Classical spins with off-diagonal, Dzyaloshinskii–Moriya and pseudo-dipolar terms on the pyrochlore lattice, with J₁, Γ₁, D₁ and P₂

The infinite pyrochlore lattice has sites (0,0,0), (1,1,0), (1,0,1), (0,1,1), repeated with periods (2,2,0), (2,0,2) and (0,2,2), with metric R² = x² + y² + z². Each site has a classical unit vector S in three dimensions, and each pair of class 1 has the energy J₁ S·S′ − Γ₁ n_αn_β(S_αS′_β + S_βS′_α) + D₁ n·(S×S′) and each pair of class 2 has the energy P₂(n·S)(n·S′). For the separation (x, y, z) from S to S′, n is the shortest integer vector along it, and α, β are the axes on which n is not zero.

class | R² | example | pairs per site
1 | 2 | (0,0,0) to (1,1,0) | 3
2 | 6 | (0,0,0) to (2,−1,1) | 6

Bound the ground-state energy per site, E₀, for (J₁, Γ₁, D₁, P₂) = (2, 6, 3, −1), (−2, −1, 3, −1), (−3, 6, −1, 2) and (5, −5, 1, 1).

Decimal bounds, including those on singular values, are rounded outwards (lower ones down, upper ones up). Gaps come from the printed bounds.

The Luttinger–Tisza method relaxes |S| = 1 on every site to ⟨|S|²⟩ = 1 on average. The energy is then a quadratic form in Fourier modes, so E₀ ≥ min λ(k), where λ is the lowest eigenvalue of Λ = ½ Σ M e^(ik·r), summed over the separations r from one sublattice to another, with M the matrix of a bond S·MS′. Here k·r = ux + vy + wz, and the sublattices are those of (0,0,0), (0,1,1), (1,0,1) and (1,1,0). The entries of Λ are too long to list.

Symmetric points of the zone, with some exact eigenvalues, are:
k₁ = (0°, 0°, 0°): −J₁ − Γ₁ − 10P₂ (×3), 2P₂ − J₁ − Γ₁ (×2), 2Γ₁ + 8P₂ − J₁, and six more
k₂ = (90°, 0°, 0°): J₁ + Γ₁ − 2D₁ − 4P₂, J₁ + Γ₁ + 2D₁ − 4P₂, Γ₁ − J₁ (×2), and eight more
k₃ = (90°, 45°, 0°)
k₄ = (45°, 45°, 45°)

For (2, 6, 3, −1), the largest singular value of M is at most 9.558 in class 1 and 6 in class 2, so term by term E₀ ≥ −3·9.558 − 6·6 ≥ −64.68.
In floating point, λ = −10, −14.2426, −13.8175, −12.3820 at the symmetric points. The least found is −14.5932, at k = (65.9°, 65.9°, 0°). A grid of N steps along each reciprocal period misses at most B(2π/N)²/8, where B sums bounds on Λ's second derivatives in those phases. With B = 201/4, the grids N = 8, 64, 8192 (refined only where needed, in interval arithmetic) have the least λ = −14.5889, −14.5903, −14.5932, and so prove E₀ ≥ −18.5, −14.651, −14.5933, in 50 s. The eigenvector there would need |S|² = (1.41, 0.59, 0.59, 1.41) on the sublattices.
Noncoplanar spins, optimized in the 8-site cell with periods (2,0,2), (2,0,−2), (0,4,0) (directions not listed), have energies per site, coupling by coupling, of (0.00030, −3.00045, −7.24309, −3.99940) and E ≤ −14.2426. So −14.5933 ≤ E₀ ≤ −14.2426. Relative to the size of the upper bound, the gaps were 354% (terms) and 2.5% (Luttinger–Tisza).

For (−2, −1, 3, −1), the largest singular value of M is at most 5.425 in class 1 and 6 in class 2, so term by term E₀ ≥ −3·5.425 − 6·6 ≥ −52.28.
Here λ = −18.7004, −10.7720, −11.7316, −13.3876 at the symmetric points. The least found is −19.9860, at k = (12.9°, 12.9°, 12.9°). With B = 93/2, the grids N = 8, 64, 8192 have the least λ = −19.9647, −19.9854, −19.98596, and so prove E₀ ≥ −23.6, −20.042, −19.9860, in 30 s. The eigenvector there would need |S|² = (1.33, 0.89, 0.89, 0.89) on the sublattices.
Coplanar spins at azimuth k·r + φ on the site at r (one φ for each sublattice), with k = (−11.4°, 11.4°, 11.4°), φ = (0°, 0°, 0°, 0°), all at polar angle 90° (as whenever none is given), turning right-handedly about (1,−1,−1) and averaged over a common phase, have energies (−5.76559, 0.03907, −2.01359, −11.30287) and E ≤ −19.0429. So −19.9860 ≤ E₀ ≤ −19.0429. The gaps were 175% (terms) and 5.0% (Luttinger–Tisza).

For (−3, 6, −1, 2), the largest singular value of M is 9 in class 1 and 12 in class 2, so term by term E₀ ≥ −3·9 − 6·12 = −99.
Here λ = −23, −19.0830, −19.5950, −20.4562 at the symmetric points. The least found is −23.0495, at k = (2.8°, 0°, 0°). With B = 183/2, the grids N = 8, 64, 8192 have the least λ = −23, −23.0495, −23.04947, and so prove E₀ ≥ −30.1, −23.16, −23.0495, in 10 s. The eigenvector there is elliptical, with axis ratio 0.58 on the first sublattice.
Coplanar spins with periods (2,2,0), (2,0,2), (0,2,2), pointing along [0,−1,1] at (0,0,0); [0,−1,−1] at (1,1,0); [0,1,1] at (1,0,1); [0,1,−1] at (0,1,1), have energies (3, −6, 0, −20) and E = −23. So −23.0495 ≤ E₀ ≤ −23. The gaps were 330% (terms) and 0.22% (Luttinger–Tisza).

For (5, −5, 1, 1), the largest singular value of M is 10 in class 1 and 6 in class 2, so term by term E₀ ≥ −3·10 − 6·6 = −66.
Here λ = −16.4146, −10, −11.7444, −10.7321 at the symmetric points. The least found is −16.4152, at k = (0.2°, 0.2°, 0.2°). With B = 201/4, the grids N = 8, 64, 8192 have the least λ = −16.4146, −16.4146, −16.41516, and so prove E₀ ≥ −20.3, −16.476, −16.4152, in 20 s.
Noncoplanar spins with periods (2,2,0), (2,0,2), (0,2,2), pointing along [−1408,195,−1408] at (0,0,0); [−1408,195,1408] at (1,1,0); [1408,195,1408] at (1,0,1); [1408,195,−1408] at (0,1,1), have energies (−4.8100, −6.3243, 0, −5.2803) and E ≤ −16.4146. So −16.4152 ≤ E₀ ≤ −16.4146. The gaps were 302% (terms) and 0.0037% (Luttinger–Tisza).